The one-dimensional soft-Coulomb model of N⁵⁺

Two electrons on a continuous line repel by w(r) = 1/√(r² + 0.25), in atomic units. A nucleus of charge 7 attracts each with v(x) = −7/√(x² + 0.25). E is the lowest singlet, and E′ the second singlet.

Bounds, including those on v, orbital energies and Onsager's cost, are rounded outwards (lower ones down, upper ones up). Gaps and the percentage recovered come from the printed numbers.

Cutting the line at ±4 with Neumann conditions can only lower E, and v ≥ −1.737 outside. With one or two electrons out there, their repulsion dropped and the rest bounded as below, the energy is at least −11.082 − 1.737 = −12.819 or −2 × 1.737 = −3.474. So a lower bound for |x| < 4 holds on the whole line, up to −12.819.

At the nucleus, v(0) = −14. Inside the cuts, orbitals 1 to 3 have energies of at least −11.082, −6.698, −4.383. Dropping w gives E ≥ −2 × 11.082 = −22.164.

Onsager: w is positive definite, so the two electrons with countercharge 1.7 at 0 have energy ≥ 0, self-terms included. In place of their repulsion, v becomes −5.3/√(x² + 0.25), at a cost of ½(2 + 1.7²)w(0) ≤ 4.890. The new levels inside the cuts give E ≥ −2 × 8.138 − 4.890 = −21.166, recovering 62% of w's effect (about 1.60).

A preliminary trial state gives E ≤ −20.56. Bazley's inequality w ≥ P[P(w + c)⁻¹P]⁻¹P − c holds for any projection P and shift c > 0. If P keeps the orbital products with energy under the cutoff −20.56 + c, all others stay at or above −20.56, and a finite matrix gives the bound. For the orbitals (1,1) alone, ⟨w⟩ ≈ 1.611 would become 1/0.2797 − 2 ≈ 1.575 at c = 2. The cutoff −18.56 keeps one singlet and gives −20.589. The final trial state's main configurations in the first eight orbitals have these uncertified weights.
orbitals | energy | in that matrix's lowest state | in the final trial state
(1,1) | −2 × 11.082 = −22.164 | 1.0000 | 0.9982
(1,3) | −11.082 − 4.383 = −15.465 | left out | 0.0010
(2,2) | −2 × 6.698 = −13.396 | left out | 0.0005
all others | – | under 0.0005 | 0.0003

Rayleigh–Ritz with walls at ±4 gives upper bounds, and gaps are relative to w's effect, 1.60.
c | cutoff | Neumann states | lower | upper | gap | time
2 | −18.56 | 1 | −20.589 | −20.551 | 2.4% | 60 ms
7 | −13.56 | 4 | −20.5676 | −20.5578 | 0.61% | 70 ms
10 | −10.56 | 10 | −20.5663 | −20.5633 | 0.19% | 80 ms
15 | −5.56 | 26 | −20.56565 | −20.56480 | 0.053% | 60 ms
30 | 9.44 | 110 | −20.565419 | −20.565335 | 0.0053% | 80 ms
At the fixed cutoff −5.56, c = 0.75 gives −20.57260, c = 7.5 gives −20.56645, c = 15 gives −20.56565 and c = 16.5 gives only the omitted states' −5.56 − 16.5 = −22.06. Altogether −20.565419 ≤ E ≤ −20.565335.

The same method encloses the other state.
state | bound without w (inside the cuts) | main orbitals and weight | lower | upper | minus E
second singlet | −17.780 | (1,2), 99% | −16.348890 | −16.348847 | [4.216445, 4.216572]

Heavier nuclei give:
nuclear charge | E | E′ − E
8 | [−24.05385, −24.05375] | [4.68681, 4.68696]
9 | [−27.57338, −27.57328] | [5.13122, 5.13138]
11 | [−34.68655, −34.68643] | [5.95763, 5.95783]